A lower bound worked in full for HCB, (4e, 4o)

The model geometry is Cs, with these bond lengths in Å: B–C 1.39; C–H 1.09. Angle: H–C–B 136°. H is the Coulomb Hamiltonian of 4 electrons in the 4 natural orbitals of a ¹A′ CASSCF/cc-pVTZ solution, with 4 inner orbitals (4 a′) kept full.

Orbitals (Cs labels; main atomic weights):
1 (a″): π(B–C); C 2p 56%, B 2p 44%
2 (a′): mixed; C 2p 35%, B 2p 30%, B 2s 29%
3 (a′): nonbonding; C 2p 47%, B 2p 31%
4 (a″): π*(B–C); B 2p 56%, C 2p 44%

With E_pq = Σ_σ a†_pσ a_qσ, and leaving out the constant energy of the nuclei and inner orbitals, H = Σ h_pq E_pq + ½ Σ (pq|rs)(E_pq E_rs − δ_qr E_ps). The integrals below, rounded to whole millihartrees (mEh), define this finite model, whose lower bounds say nothing about the continuum. Those not related to them by permutation symmetry are zero.
h₁₁ = −1493, h₂₂ = −1461, h₃₃ = −1425, h₄₄ = −1225, h₁₄ = −66, h₂₃ = 67
(11|11) = 430, (22|22) = 406, (33|33) = 429, (44|44) = 434, (11|22) = 367, (11|33) = 381, (11|44) = 417, (22|33) = 408, (22|44) = 387, (33|44) = 398
(12|12) = 23, (13|13) = 17, (14|14) = 119, (23|23) = 147, (24|24) = 43, (34|34) = 28
(11|14) = 43, (11|23) = −42, (12|13) = −1, (12|24) = −9, (12|34) = −22, (13|24) = −22, (13|34) = −3, (14|23) = −101, (14|33) = 18, (14|44) = 19, (22|23) = 5, (23|33) = −12, (23|44) = −10, (24|34) = 12

Enclose its lowest singlet energy E by a trial state and a certificate short enough to check.

Energy bounds are rounded outwards (lower ones down, upper ones up), and floors on eigenvalues and the certificate's constant are rounded down. Gaps come from the printed energies.

The determinant Φ with occupations |2200⟩ has E₀ = 2h₁₁ + 2h₂₂ + (11|11) + (22|22) + 4(11|22) − 2(12|12) = −3650. These orthogonal functions have its spin:
E₃₂²Φ/2, with coupling to Φ (23|23) = 147, lies −2h₂₂ + 2h₃₃ − (22|22) + (33|33) − 4(11|22) + 4(11|33) + 2(12|12) − 2(13|13) = 163 above it
E₄₁²Φ/2, with coupling to Φ (14|14) = 119, lies −2h₁₁ + 2h₄₄ − (11|11) + (44|44) − 4(11|22) + 4(22|44) + 2(12|12) − 2(24|24) = 580 above it
E₃₁²E₄₂²Φ/4, with coupling to Φ 0
E₃₂E₄₁Φ, with squared norm 4 and coupling to Φ −2(13|24) + 4(14|23) = −360
On Φ and these, H − E₀ has the lower triangle [0; 147, 163; 119, 0, 580; 0, 119, 147, 749; −360, −360, −360, −360, 2458]. The coefficients 1, −0.51, −0.17, 0.12, 0.05 give E ≤ −3650 − 150.7143/1.3134 ≤ −3764.75. Full CI, which is numerically exact, gives E ≤ −3778.514, so the correlation energy E₀ − E is 128.514 mEh.

On 4 electrons, H is a sum over pairs of K = (h + h′)/3 + v, where h and h′ act on the pair's two electrons and v is their repulsion. A singlet has on average 3 singlet and 3 triplet pairs. Each costs at least K's lowest eigenvalue for its spin (the D condition). The normalized pair 11 has 2×(−1493)/3 + 430 = −565.3, and 12 has (−1493 − 1461)/3 + 367 ± 23. Here are K's blocks, as rounded lower triangles, each with a floor on its eigenvalues that was proved by exact elimination.
Singlet 11, 14, 22, 23, 33, 44: [−565.3; 29.7, −370.0; 23.0, −12.7, −568.0; −1.4, −44.0, 38.7, −407.0; 17.0, −4.2, 147.0, 14.6, −521.0; 119.0, −4.2, 43.0, 17.0, 28.0, −382.7] ≥ −695.5
Singlet 12, 13, 24, 34: [−594.7; −20.7, −574.7; −31.0, −123.0, −465.3; −123.0, −7.0, 24.3, −457.3] ≥ −688.1
Triplet 12, 13, 24, 34: [−640.7; −18.7, −608.7; 13.0, 79.0, −551.3; 79.0, 1.0, 0.3, −513.3] ≥ −693.5
Triplet 14: −608.0
Triplet 23: −701.0
So E ≥ −3×695.5 − 3×701.0 = −4189.5, a gap of 320% of the correlation energy.

Holes give the Q condition. The full shell has the Fock elements F₁₁ = −1493 + 430 + 2×367 − 23 + 2×381 − 17 + 2×417 − 119 = 1108, F₂₂ = −1461 + 406 + 2×367 − 23 + 2×408 − 147 + 2×387 − 43 = 1056, F₃₃ = −1425 + 429 + 2×381 − 17 + 2×408 − 147 + 2×398 − 28 = 1186, F₄₄ = −1225 + 434 + 2×417 − 119 + 2×387 − 43 + 2×398 − 28 = 1423, F₁₄ = 44 and F₂₃ = −55, and the energy tr(h + F) = −831. Its 4 holes have −F for h and the same repulsion, and form 3 singlet and 3 triplet pairs.
Singlet 11, 14, 22, 23, 33, 44: [−308.7; 40.1, −307.7; 23.0, −12.7, −298.0; −1.4, −44.0, 33.0, −192.3; 17.0, −4.2, 147.0, 9.0, −361.7; 119.0, 6.1, 43.0, 17.0, 28.0, −514.7] ≥ −573.1
Singlet 12, 13, 24, 34: [−331.3; −24.7, −366.7; −23.7, −123.0, −396.3; −123.0, 0.3, 20.3, −443.7] ≥ −525.4
Triplet 12, 13, 24, 34: [−377.3; −22.7, −400.7; 5.7, 79.0, −482.3; 79.0, −6.3, −3.7, −499.7] ≥ −543.1
Triplet 14: at least −545.7
Triplet 23: at least −486.4
So E ≥ −831 − 3×573.1 − 3×545.7 = −4187.4, a gap of 318%.

Subtracting squares first does better. Let γ_pq = ⟨E_pq⟩ and Γ_pq,rs = Σ_στ ⟨a†_pσ a†_qτ a_sτ a_rσ⟩ = Γ_qp,sr = Γ_rs,pq in a real state, so that ⟨H⟩ = Σ h_pq γ_pq + ½ Σ (pr|qs) Γ_pq,rs. ‖B‖² is ⟨B†B⟩ summed over any spin components, P†_pq = a†_p↑a†_q↓ + a†_q↑a†_p↓ (one term if p = q), and σ_pq = a†_p σ a_q with Pauli's matrices.
s₁ = ‖E₁₄ − 0.79E₂₃ − 0.53E₃₂ + 0.29E₄₁‖² = 0.0841γ₁₁ + 0.2809γ₂₂ + 0.6241γ₃₃ + γ₄₄ + 1.0841Γ₁₄,₄₁ + 0.905Γ₂₃,₃₂ + 0.58Γ₁₁,₄₄ − 1.5182Γ₁₂,₄₃ − 1.8874Γ₁₃,₄₂ + 0.8374Γ₂₂,₃₃
s₂ = ‖P†₂₂ + 0.49P†₃₃ + 0.46P†₂₃‖² = 1.6633 − 1.2116γ₂₂ − 0.4517γ₃₃ − 1.3708γ₂₃ + 0.5Γ₂₂,₂₂ + 0.2116Γ₂₃,₂₃ + 0.2116Γ₂₃,₃₂ + 0.12005Γ₃₃,₃₃ + 0.92Γ₂₂,₂₃ + 0.49Γ₂₂,₃₃ + 0.4508Γ₂₃,₃₃
s₃ = ‖P†₁₂ − 0.32P†₃₄ − 0.24P†₂₄‖² = 2.32 − γ₁₁ − 1.0576γ₂₂ − 0.1024γ₃₃ − 0.16γ₄₄ + 0.48γ₁₄ − 0.1536γ₂₃ + Γ₁₂,₁₂ + Γ₁₂,₂₁ + 0.0576Γ₂₄,₂₄ + 0.0576Γ₂₄,₄₂ + 0.1024Γ₃₄,₃₄ + 0.1024Γ₃₄,₄₃ − 0.48Γ₁₂,₂₄ − 0.64Γ₁₂,₃₄ − 0.48Γ₁₂,₄₂ − 0.64Γ₁₂,₄₃ + 0.1536Γ₂₄,₃₄ + 0.1536Γ₂₄,₄₃
s₄ = ‖P†₁₁ + 0.66P†₂₂ + 0.44P†₃₃ + 0.26P†₄₄‖² = 1.6968 − γ₁₁ − 0.4356γ₂₂ − 0.1936γ₃₃ − 0.0676γ₄₄ + 0.5Γ₁₁,₁₁ + 0.2178Γ₂₂,₂₂ + 0.0968Γ₃₃,₃₃ + 0.0338Γ₄₄,₄₄ + 0.66Γ₁₁,₂₂ + 0.44Γ₁₁,₃₃ + 0.26Γ₁₁,₄₄ + 0.2904Γ₂₂,₃₃ + 0.1716Γ₂₂,₄₄ + 0.1144Γ₃₃,₄₄
s₅ = ‖σ₄₄ − 0.95σ₂₂ − 0.63σ₁₁ + 0.58σ₃₃‖² = 1.1907γ₁₁ + 2.7075γ₂₂ + 1.0092γ₃₃ + 3γ₄₄ − 1.1907Γ₁₁,₁₁ − 1.197Γ₁₂,₁₂ − 2.394Γ₁₂,₂₁ + 0.7308Γ₁₃,₁₃ + 1.4616Γ₁₃,₃₁ + 1.26Γ₁₄,₁₄ + 2.52Γ₁₄,₄₁ − 2.7075Γ₂₂,₂₂ + 1.102Γ₂₃,₂₃ + 2.204Γ₂₃,₃₂ + 1.9Γ₂₄,₂₄ + 3.8Γ₂₄,₄₂ − 1.0092Γ₃₃,₃₃ − 1.16Γ₃₄,₃₄ − 2.32Γ₃₄,₄₃ − 3Γ₄₄,₄₄
s₆ = ‖P†₁₁ + 0.51P†₁₄ + 0.21P†₄₄‖² = 1.5643 − 1.2601γ₁₁ − 0.3042γ₄₄ − 1.2342γ₁₄ + 0.5Γ₁₁,₁₁ + 0.2601Γ₁₄,₁₄ + 0.2601Γ₁₄,₄₁ + 0.02205Γ₄₄,₄₄ + 1.02Γ₁₁,₁₄ + 0.21Γ₁₁,₄₄ + 0.2142Γ₁₄,₄₄
s₇ = ‖E₃₄ − 0.51E₂₁ − 0.42E₂₄ + 0.36E₁₃‖² = 0.2601γ₁₁ + 0.1296γ₃₃ + 1.1764γ₄₄ + 0.4284γ₁₄ + 0.2601Γ₁₂,₂₁ + 0.1296Γ₁₃,₃₁ + 0.1764Γ₂₄,₄₂ + Γ₃₄,₄₃ − 0.3672Γ₁₁,₂₃ + 0.4284Γ₁₂,₂₄ − 1.02Γ₁₃,₂₄ − 0.3024Γ₁₄,₃₂ + 0.72Γ₁₄,₃₃ − 0.84Γ₂₄,₄₃
s₈ = ‖P†₂₂ − 0.8P†₁₁ + 0.37P†₃₃ − 0.06P†₄₄‖² = 1.7805 − 0.64γ₁₁ − γ₂₂ − 0.1369γ₃₃ − 0.0036γ₄₄ + 0.32Γ₁₁,₁₁ + 0.5Γ₂₂,₂₂ + 0.06845Γ₃₃,₃₃ + 0.0018Γ₄₄,₄₄ − 0.8Γ₁₁,₂₂ − 0.296Γ₁₁,₃₃ + 0.048Γ₁₁,₄₄ + 0.37Γ₂₂,₃₃ − 0.06Γ₂₂,₄₄ − 0.0222Γ₃₃,₄₄

In ⟨H⟩ − 102s₁ − 74.1s₂ − 26s₃ − 29s₄ − 6s₅ − 43.8s₆ − 19s₇ − 6s₈, these coefficients change:
constant: −1.6633×74.1 − 2.32×26 − 1.6968×29 − 1.5643×43.8 − 1.7805×6 ≥ −311.98
γ₁₁: −1493 − 0.0841×102 + 26 + 29 − 1.1907×6 + 1.2601×43.8 − 0.2601×19 + 0.64×6 ≈ −1399.63
γ₂₂: −1461 − 0.2809×102 + 1.2116×74.1 + 1.0576×26 + 0.4356×29 − 2.7075×6 + 6 ≈ −1369.99
γ₃₃: −1425 − 0.6241×102 + 0.4517×74.1 + 0.1024×26 + 0.1936×29 − 1.0092×6 − 0.1296×19 + 0.1369×6 ≈ −1454.61
γ₄₄: −1225 − 102 + 0.16×26 + 0.0676×29 − 3×6 + 0.3042×43.8 − 1.1764×19 + 0.0036×6 ≈ −1347.89
γ₁₄: −132 − 0.48×26 + 1.2342×43.8 − 0.4284×19 ≈ −98.56
γ₂₃: 134 + 1.3708×74.1 + 0.1536×26 ≈ 239.57
Γ₁₁,₁₁: 215 − 0.5×29 + 1.1907×6 − 0.5×43.8 − 0.32×6 ≈ 183.82
Γ₁₂,₁₂: 367 − 26 + 1.197×6 ≈ 348.18
Γ₁₂,₂₁: 23 − 26 + 2.394×6 − 0.2601×19 ≈ 6.42
Γ₁₃,₁₃: 381 − 0.7308×6 ≈ 376.62
Γ₁₃,₃₁: 17 − 1.4616×6 − 0.1296×19 ≈ 5.77
Γ₁₄,₁₄: 417 − 1.26×6 − 0.2601×43.8 ≈ 398.05
Γ₁₄,₄₁: 119 − 1.0841×102 − 2.52×6 − 0.2601×43.8 ≈ −18.09
Γ₂₂,₂₂: 203 − 0.5×74.1 − 0.2178×29 + 2.7075×6 − 0.5×6 ≈ 172.88
Γ₂₃,₂₃: 408 − 0.2116×74.1 − 1.102×6 ≈ 385.71
Γ₂₃,₃₂: 147 − 0.905×102 − 0.2116×74.1 − 2.204×6 ≈ 25.79
Γ₂₄,₂₄: 387 − 0.0576×26 − 1.9×6 ≈ 374.1
Γ₂₄,₄₂: 43 − 0.0576×26 − 3.8×6 − 0.1764×19 ≈ 15.35
Γ₃₃,₃₃: 214.5 − 0.12005×74.1 − 0.0968×29 + 1.0092×6 − 0.06845×6 ≈ 208.44
Γ₃₄,₃₄: 398 − 0.1024×26 + 1.16×6 ≈ 402.3
Γ₃₄,₄₃: 28 − 0.1024×26 + 2.32×6 − 19 ≈ 20.26
Γ₄₄,₄₄: 217 − 0.0338×29 + 3×6 − 0.02205×43.8 − 0.0018×6 ≈ 233.04
Γ₁₁,₁₄: 86 − 1.02×43.8 ≈ 41.32
Γ₁₁,₂₂: 23 − 0.66×29 + 0.8×6 = 8.66
Γ₁₁,₂₃: −2 + 0.3672×19 ≈ 4.98
Γ₁₁,₃₃: 17 − 0.44×29 + 0.296×6 ≈ 6.02
Γ₁₁,₄₄: 119 − 0.58×102 − 0.26×29 − 0.21×43.8 − 0.048×6 ≈ 42.81
Γ₁₂,₂₄: −18 + 0.48×26 − 0.4284×19 ≈ −13.66
Γ₁₂,₃₄: −44 + 0.64×26 = −27.36
Γ₁₂,₄₂: 0.48×26 = 12.48
Γ₁₂,₄₃: −202 + 1.5182×102 + 0.64×26 ≈ −30.5
Γ₁₃,₂₄: −44 + 1.02×19 = −24.62
Γ₁₃,₄₂: −202 + 1.8874×102 ≈ −9.49
Γ₁₄,₃₂: −44 + 0.3024×19 ≈ −38.25
Γ₁₄,₃₃: −6 − 0.72×19 = −19.68
Γ₁₄,₄₄: 38 − 0.2142×43.8 ≈ 28.62
Γ₂₂,₂₃: 10 − 0.92×74.1 ≈ −58.17
Γ₂₂,₃₃: 147 − 0.8374×102 − 0.49×74.1 − 0.2904×29 − 0.37×6 ≈ 14.63
Γ₂₂,₄₄: 43 − 0.1716×29 + 0.06×6 ≈ 38.38
Γ₂₃,₃₃: −24 − 0.4508×74.1 ≈ −57.4
Γ₂₄,₃₄: −20 − 0.1536×26 ≈ −23.99
Γ₂₄,₄₃: 24 − 0.1536×26 + 0.84×19 ≈ 35.97
Γ₃₃,₄₄: 28 − 0.1144×29 + 0.0222×6 ≈ 24.82
Sharing each, unrounded, among its equal moments gives new integrals, and a new K.
Singlet 11, 14, 22, 23, 33, 44: [−565.44; 5.99, −535.88; 8.66, −12.73, −567.57; 3.52, −41.13, 15.33, −530.04; 6.02, −13.92, 14.63, 15.88, −552.85; 42.81, −3.00, 38.38, 16.97, 24.82, −432.50] ≥ −582.00
Singlet 12, 13, 24, 34: [−568.60; −3.07, −569.03; −17.02, −17.05, −516.50; −28.93, −1.43, 45.91, −511.61] ≥ −582.01
Triplet 12, 13, 24, 34: [−581.45; −1.07, −580.57; 3.36, −7.57, −547.21; 1.57, −4.57, 9.95, −552.12] ≥ −582.53
Triplet 14, 23: [−499.70; −2.87, −581.61] ≥ −581.72
So E ≥ −311.98 − 3×582.01 − 3×582.53 = −3805.60, a gap of 21%, and with the short trial state −3805.60 ≤ E ≤ −3764.75.

What each square buys, with the weights optimized afresh each time:
square | E ≥ with those up to it | E ≥ with all but it
s₁ | −3923.8 | −4048
s₂ | −3867.2 | −3877.2
s₃ | −3849.2 | −3834.5
s₄ | −3844.2 | −3815.7
s₅ | −3836.6 | −3844.1
s₆ | −3810.5 | −3828.3
s₇ | −3804.6 | −3807.9
s₈ | −3802.2 | −3804.6

A semidefinite program over all squares of aa, a†a† and a†a (DQG) certifies −3783.38 (a gap of 3.8%, in 0.02 s). Adding T1 and T2′, the sums of two squares of cubic operators whose three-electron terms cancel, gives −3778.770 (a gap of 0.20%, in 0.09 s).